Classical spins with Kitaev, off-diagonal and single-ion terms on the honeycomb lattice, with J₁, K₁, Γ₁ and A

The infinite honeycomb lattice consists of the integer points (x, y) with x − y not divisible by 3, with metric R² = x² + xy + y². Each site has a classical unit vector S in three dimensions, and each pair of class 1 has the energy J₁ S·S′ + K₁ S_γS′_γ − Γ₁ n_αn_β(S_αS′_β + S_βS′_α). For the separation (x, y) from S to S′, n is the shortest integer vector along (x + y, −x, −y), γ is the axis on which n vanishes, and α, β are the axes on which n is not zero. Each site adds A(S_x + S_y + S_z)².

class | R² | example | pairs per site
1 | 1 | (1,0) to (0,1) | 3/2

Bound the ground-state energy per site, E₀, for (J₁, K₁, Γ₁, A) = (−2, −1, −3, 2), (−2, −4, −2, 3), (1, −3, 3, −1) and (4, −3, 6, 3).

Lower bounds given as decimals are rounded down. Gaps come from the printed bounds.

The Luttinger–Tisza method relaxes |S| = 1 on every site to ⟨|S|²⟩ = 1 on average. The energy is then a quadratic form in Fourier modes, so E₀ ≥ min λ(k), where λ is the lowest eigenvalue of Λ = ½ Σ M e^(ik·r), summed over the separations r from one sublattice to another, with M the matrix of a bond S·MS′ (and twice the single-ion matrix at r = 0). Here k·r = ux + vy, and the sublattices are those of (0,1) and (1,0). The nonzero upper entries are
Λ(1x,1x) = Λ(1x,1y) = Λ(1x,1z) = Λ(1y,1y) = Λ(1y,1z) = Λ(1z,1z) = Λ(2x,2x) = Λ(2x,2y) = Λ(2x,2z) = Λ(2y,2y) = Λ(2y,2z) = Λ(2z,2z) = A
Λ(1x,2x) = (1/2)J₁(e^(i(u−v)) + e^(iv) + e^(−iu)) + (1/2)K₁ e^(i(u−v))
Λ(1x,2y) = Λ(1y,2x) = (1/2)Γ₁ e^(−iu)
Λ(1x,2z) = Λ(1z,2x) = (1/2)Γ₁ e^(iv)
Λ(1y,2y) = (1/2)J₁(e^(i(u−v)) + e^(iv) + e^(−iu)) + (1/2)K₁ e^(iv)
Λ(1y,2z) = Λ(1z,2y) = (1/2)Γ₁ e^(i(u−v))
Λ(1z,2z) = (1/2)J₁(e^(i(u−v)) + e^(iv) + e^(−iu)) + (1/2)K₁ e^(−iu)

Symmetric points of the zone, with some exact eigenvalues, are:
k₁ = (0°, 0°): (Γ₁ − 3J₁ − K₁)/2 (×2), (3J₁ + K₁ − Γ₁)/2 (×2), (6A − 3J₁ − K₁ − 2Γ₁)/2, (3J₁ + K₁ + 2Γ₁ + 6A)/2
k₂ = (120°, 0°): (−K₁ − 2Γ₁)/2, (K₁ + 2Γ₁)/2, and four more
k₃ = (120°, 60°): (−J₁ − K₁ − Γ₁)/2, (J₁ + K₁ + Γ₁)/2, and four more

For (−2, −1, −3, 2), the largest singular value of M is 5 in class 1, and the single-ion term is at least 0, so term by term E₀ ≥ −(3/2)·5 = −15/2.
In floating point, λ = −2, −7/2, −3 at the symmetric points. The least found is −7/2, at k₂. A grid of N steps along each reciprocal period misses at most B(2π/N)²/8, where B sums bounds on Λ's second derivatives in those phases. With B = 28/9, the grids N = 8, 64, 8192 (refined only where needed, in interval arithmetic) have the least λ = −3.4474, −3.4992, −7/2, and so prove E₀ ≥ −3.69, −3.5030, −3.5001, in 0.2 s.
Coplanar spins with periods (3,0), (0,3), pointing along [1,−1,0] at (1,0); [1,0,−1] at (0,1); [−1,1,0] at (2,0); [−1,0,1] at (0,2); [0,1,−1] at (2,1); [0,−1,1] at (1,2), have energies per site, coupling by coupling, of (0, −1/2, −3, 0) and E = −7/2. So −3.5001 ≤ E₀ ≤ −7/2. Relative to the size of the upper bound, the gaps were 114% (terms) and 0.0029% (Luttinger–Tisza, all from the grid and rounding).

For (−2, −4, −2, 3), the largest singular value of M is 6 in class 1, and the single-ion term is at least 0, so term by term E₀ ≥ −(3/2)·6 = −9.
Here λ = −4, −4, −4 at the symmetric points. The least found is −4, at every k sampled. With B = 32/9, the grids N = 8, 64, 512 each have the least λ = −4, and so prove E₀ ≥ −4.28, −4.0043, −4.0001, in 10 s.
Parallel spins along (−1,1,0) have energies (−3, −2, 1, 0) and E = −4. So −4.0001 ≤ E₀ ≤ −4. The gaps were 125% (terms) and 0.0025% (Luttinger–Tisza, all from the grid and rounding).

For (1, −3, 3, −1), the largest singular value of M is 4 in class 1, and the single-ion term is at least −3, so term by term E₀ ≥ −(3/2)·4 − 3 = −9.
Here λ = −6, −4.8541, −5.1949 at the symmetric points. The least found is −6.0652, at k = (37.9°, 0°). With B = 22/9, the grids N = 8, 64, 8192 have the least λ = −6.0571, −6.0650, −6.06516, and so prove E₀ ≥ −6.25, −6.0680, −6.0652, in 0.7 s. The eigenvector there is elliptical, with axis ratio 0.32 on the first sublattice.
Collinear spins with periods (1,1), (−1,2), pointing along [1,1,1] at (1,0); [−1,−1,−1] at (0,1), have energies (−3/2, 3/2, −3, −3) and E = −6. So −6.0652 ≤ E₀ ≤ −6. The gaps were 50% (terms) and 1.1% (Luttinger–Tisza).

For (4, −3, 6, 3), the largest singular value of M is 10 in class 1, and the single-ion term is at least 0, so term by term E₀ ≥ −(3/2)·10 = −15.
Here λ = −3/2, −9/2, −3.6168 at the symmetric points. The least found is −9/2, at k₂. With B = 17/3, the grids N = 8, 64, 8192 have the least λ = −4.4330, −4.4989, −9/2, and so prove E₀ ≥ −4.87, −4.5058, −4.5001.
Coplanar spins with periods (3,0), (0,3), pointing along [0,1,−1] at (1,0), (0,1); [−1,0,1] at (2,0), (2,1); [1,−1,0] at (0,2), (1,2), have energies (0, 3/2, −6, 0) and E = −9/2. So −4.5001 ≤ E₀ ≤ −9/2. The gaps were 233% (terms) and 0.0022% (Luttinger–Tisza, all from the grid and rounding).